Casimir inequalities for the spin-½ Heisenberg sawtooth chain

Each cell n ∈ ℤ has spins aₙ and bₙ of length ½ (ħ = 1), and

H = Σₙ [aₙ·bₙ + bₙ·aₙ₊₁ − aₙ·aₙ₊₁].

Bound the ground-state energy per cell, e, in exact rationals by adding angular momenta.

Bounds and percentage ranges are rounded outwards (lower ends down, upper ends up). The gap and percentages come from the printed bounds.

Averaged over n, let x = ⟨aₙ·bₙ + bₙ·aₙ₊₁⟩/2 and y = ⟨aₙ·aₙ₊₁⟩, so that e = 2x − y. A block here is two groups of spins, with one coupling inside each and one between them. The pairs in a group of total length A add up to [A(A + 1) − Σs(s + 1)]/2, and groups of lengths A ≥ B have a scalar product in [−B(A + 1), AB]. A block's lowest level, averaged over its images under the lattice's symmetries, is a linear inequality on the means, and a linear program combines these.

Single bonds give x ≥ −3/4 and y ≤ 1/4, so e ≥ −3/2 − 1/4 = −7/4 = −1.75.

Blocks of three spins:
- b₁·(a₁ + a₂) ≥ −½×(1 + 1), so x ≥ −1/2 (the last optimum had −3/4).
Then e = 2x − y ≥ −1 − 1/4 = −5/4 = −1.25. An optimal point is x = −1/2, y = 1/4. Such blocks of four, five or six gain nothing in x and y alone.

All two-group blocks of up to six among seven consecutive spins (ordered a₁, b₁, a₂, …), with 9 unknowns, stay at −5/4.

From above, take products of blocks in which two groups at full length are coupled to their least total spin. The projection theorem gives the moments, and a bond between blocks has their product. Periods of 1, 2, 3 and 4 cells were searched.
- Single spins, repeated every cell: point a₁ up and b₁ down. Then x = −1/4 and y = 1/4, so e ≤ −3/4 = −0.75.
- Pairs: nothing lower was found.
- Up to five spins, repeated every two cells: couple a₁ + a₂ (spin 1) with b₁ + b₂ (spin 1) to a singlet, so that, for example, ⟨a₁·b₁⟩ = −1/2. Then x = (−3×1/2 + 0)/4 = −3/8 and y = (1/4 + 0)/2 = 1/8, so e ≤ −7/8 = −0.875.

Numerically, weighted clusters of 13 spins certify e ≥ −1.095 (1 s for the best cluster tried), and a matrix-product state of bond dimension 32 certifies e ≤ −1.081 (0.8 s). The gap between the rational bounds −5/4 and −7/8 is 0.375, about 35% of |e| ≈ 1.081. By the numerical bounds, the rational lower bound's own error is 41 to 46% of that gap.

The matrix-product state has x = −0.438 and y = 0.206 (uncertified). Its excess over −5/4 is the sum of each inequality's slack times its multiplier:

inequality | slack | multiplier | product
x ≥ −1/2 | 0.062 | 2 | 0.124
y ≤ 1/4 | 0.044 | 1 | 0.044

These products, from the rounded means, add up to 0.168.